Order of two Bloch levels at Γ in a simple cubic lattice with space group P4̄3n

A particle in the infinite continuum has H = −∇² + V, with

V = 0.4 C₁ + 0.8 C₂
C₁ = cos 2x cos y − cos 2x cos z + cyclic
C₂ = sin 2x sin y sin z + cyclic

Lengths are in units of a/2π and energies of (2πħ/a)²/2m, for a cube of side a. Reciprocal vectors G = (h, j, l) have integer entries, and |G|² = h² + j² + l².

At Bloch vector k = (0, 0, 0), sector A is even under (x, y, z) → (−y + π, −x + π, z + π), (x + π, −z + π, −y + π) and (y + π, x + π, z + π). Sector B is odd under (−y + π, −x + π, z + π), (x + π, z + π, y + π) and (y + π, x + π, z + π). Bound their lowest levels, E_A and E_B, and Δ = E_B − E_A. “+ cyclic” adds the two images, under x → y → z → x, of all the terms before it in its sum.

Bounds are rounded outwards (lower ones down, upper ones up). Percentages, and bounds on Δ for this V, come from the printed numbers.

Term by term V ≥ −(0.4×6 + 0.8×3) = −4.8, and subdividing the cell proves V ≥ v = −1.61.

Sector A has symmetrized waves of kinetic energy 0, 2, 4, …, of which 15 are needed.

function | kinetic energy t | mean square
f₁ = 1 | 0 | 1
f₂ = cos(x + y) + cos(x − y) + cyclic | 2 | 3
f₃ = cos 2x + cos 2y + cos 2z | 4 | 3/2
f₄ = cos 2x cos y − cos 2x cos z + cyclic | 5 | 3/2
f₅ = cos 2x cos y cos z + cyclic | 6 | 3/8
f₆ = sin 2x sin y sin z + cyclic | 6 | 3/8
f₇ = cos(2x + 2y) + cos(2x − 2y) + cyclic | 8 | 3
f₈ = cos 3x cos y + cos 3x cos z + cyclic | 10 | 3/2
f₉ = cos 2x cos 2y cos 2z | 12 | 1/8
f₁₀ = cos 3x cos 2y cos z + cos 3x cos y cos 2z + cyclic | 14 | 3/4
f₁₁ = cos 4x + cos 4y + cos 4z | 16 | 3/2
f₁₂ = cos 4x cos y cos z + cyclic | 18 | 3/8
f₁₃ = cos(3x + 3y) + cos(3x − 3y) + cyclic | 18 | 3
f₁₄ = cos 4x cos 2y + cos 4x cos 2z + cyclic | 20 | 3/2
f₁₅ = sin 4x sin 2y sin z − sin 4x sin y sin 2z + cyclic | 21 | 3/4

C₁f₁ = f₄
C₂f₁ = f₆
Vf₁ = 0.4 f₄ + 0.8 f₆
C₁f₄ = (3/2) f₁ − (3/4) f₂ + (1/2) f₃ + 2 f₅ − (1/2) f₇ − (1/2) f₈ − 3 f₉ + f₁₀ + (1/2) f₁₁ − f₁₂ − (1/4) f₁₃ + (1/4) f₁₄
C₂f₄ = (1/4) f₁₅
Vf₄ = 0.6 f₁ − 0.3 f₂ + 0.2 f₃ + 0.8 f₅ − 0.2 f₇ − 0.2 f₈ − 1.2 f₉ + 0.4 f₁₀ + 0.2 f₁₁ − 0.4 f₁₂ − 0.1 f₁₃ + 0.1 f₁₄ + 0.2 f₁₅

So f₁ has energy θ = 0, and squared couplings (after normalization) w₄ = 0.4²×(3/2) = 0.24 and w₆ = 0.8²×(3/8) = 0.24. Orthogonal to f₁ and f₄, H ≥ t + v ≥ 2 − 1.61 = 0.39. So E = −0.106 is a lower bound if the Schur complement of H − E on f₁ and f₄ is nonnegative. Each other function lowers that by at most the product of its couplings over t + v − E, which leaves [[a, b], [b, c]], with
a = 0.106 − 0.24/4.496 ≥ 0.0526
c = 7.659 − 0.27/0.496 − 0.06/2.496 − 0.24/4.496 − 0.12/6.496 − 0.06/8.496 − 0.18/10.496 − 0.12/12.496 − 0.06/14.496 − 0.09/16.496 − 0.015/18.496 − 0.03/19.496 ≥ 6.9729
b = 0.6
As a > 0 and ac ≥ b², E_A ≥ −0.106. From above, f₁ + u f₄ has energy (1.2 u + 7.5 u²)/(1 + 1.5 u²), and u = −0.079 gives E_A ≤ −0.047.

Sector B starts at t = 1, 3, 3, …, of which eleven are needed.

function | t | mean square
g₁ = cos x + cos y + cos z | 1 | 3/2
g₂ = sin x sin y sin z | 3 | 1/8
g₃ = cos 2x cos y + cos 2x cos z + cyclic | 5 | 3/2
g₄ = cos 3x + cos 3y + cos 3z | 9 | 3/2
g₅ = cos 2x cos 2y cos z + cyclic | 9 | 3/8
g₆ = sin 2x sin 2y sin z + cyclic | 9 | 3/8
g₇ = cos 3x cos y − cos 3x cos z + cyclic | 10 | 3/2
g₈ = sin 3x sin y sin z + cyclic | 11 | 3/8
g₉ = cos 3x cos 2y + cos 3x cos 2z + cyclic | 13 | 3/2
g₁₀ = sin 3x sin 2y sin z − sin 3x sin y sin 2z + cyclic | 14 | 3/4
g₁₁ = cos 3x cos 2y cos 2z + cyclic | 17 | 3/8

C₁g₁ = (1/2) g₇
C₂g₁ = (3/2) g₂ + g₆ + (1/2) g₈
Vg₁ = 1.2 g₂ + 0.8 g₆ + 0.2 g₇ + 0.4 g₈
C₁g₂ = (1/4) g₁₀
C₂g₂ = (1/8) g₁ − (1/8) g₃ − (1/8) g₄ + (1/8) g₅ + (1/8) g₉ − (1/8) g₁₁
Vg₂ = 0.1 g₁ − 0.1 g₃ − 0.1 g₄ + 0.1 g₅ + 0.1 g₉ + 0.1 g₁₀ − 0.1 g₁₁

Here θ = 1, and w₂ = 1.2²/12 = 0.12, w₆ = 0.8²/4 = 0.16, w₇ = 0.2² = 0.04 and w₈ = 0.4²/4 = 0.04. Keeping g₁ and g₂, with E = 0.905 below 3 − 1.61:
a = 0.095 − 0.16/6.485 − 0.04/7.485 − 0.04/8.485 ≥ 0.0602
c = 419/2400 − 0.01/2.485 − 0.0125/6.485 − 0.01/10.485 − 0.005/11.485 − 0.0025/14.485 ≥ 0.167
b = 0.1
As a > 0 and ac ≥ b², E_B ≥ 0.905. From above, g₁ + u g₂ has energy (1 + 0.2 u + 0.25 u²)/(1 + (1/12) u²), and u = −0.58 gives E_B ≤ 0.942.

So far 0.952 ≤ Δ ≤ 1.048, which already puts A lower. Now let P project on a sector's n functions of least kinetic energy, listed above or not. Ritz's upper bound ignores the rest. Schur's lower bound keeps the couplings to them, but lowers V to −1.61 among them. Aronszajn's lowers W = V + 1.61 ≥ 0 to WP(PWP)⁻¹PW, and also bounds the second level, which Temple's inequality needs.

sector | n | Ritz (upper) | Schur | Aronszajn | Temple | (upper − best lower)/splitting | time
A | 1 | 0.00 | −0.13 | −0.12 | −1.24 | 12% | 4 ms
A | 3 | 0.00 | −0.13 | −0.12 | −0.26 | 12% | 4 ms
A | 7 | −0.08692 | −0.08766 | −0.08764 | −0.09108 | 0.072% | 4 ms
A | 18 | −0.087484 | −0.087569 | −0.087569 | −0.088299 | 0.0085% | 5 ms
A | 40 | −0.08756248 | −0.08756254 | −0.08756254 | −0.08756344 | 6.0×10⁻⁶% | 8 ms
B | 1 | 1.00 | 0.77 | 0.79 | 0.07 | 21% | 4 ms
B | 3 | 0.942 | 0.905 | 0.906 | 0.811 | 3.6% | 4 ms
B | 7 | 0.921 | 0.910 | 0.910 | 0.878 | 1.1% | 4 ms
B | 16 | 0.911889 | 0.911834 | 0.911834 | 0.911361 | 0.0055% | 4 ms
B | 39 | 0.91183803 | 0.91183794 | 0.91183794 | 0.91183671 | 9.0×10⁻⁶% | 7 ms

Hence 0.99940042 ≤ Δ ≤ 0.99940057, and A is lower. Among all the levels at this k (uncertified), E_A is band 1 and E_B is band 7.

First-order perturbation theory gives Δ = 1. Second order gives 0 − 0.24/5 − 0.24/6 ≈ −0.08800 for A, which is provably too low, by about 0.044% of |Δ|. For B it gives 1 − 0.12/2 − 0.16/8 − 0.04/9 − 0.04/10 ≈ 0.91156, which is provably too low, by about 0.028% of |Δ|.

With λV in place of V, the two unrounded second-order sums predict Δ ≈ 1 − 0.0004444 λ².

λ | predicted | certified Δ
−1 | 1.00 | [0.999, 1.000]
0.25 | 1.00 | [0.999, 1.000]
0.5 | 1.00 | [0.999, 1.000]
1 | 1.00 | [0.999, 1.000]
2 | 0.998 | [0.996, 0.997]
4 | 0.993 | [0.986, 0.987]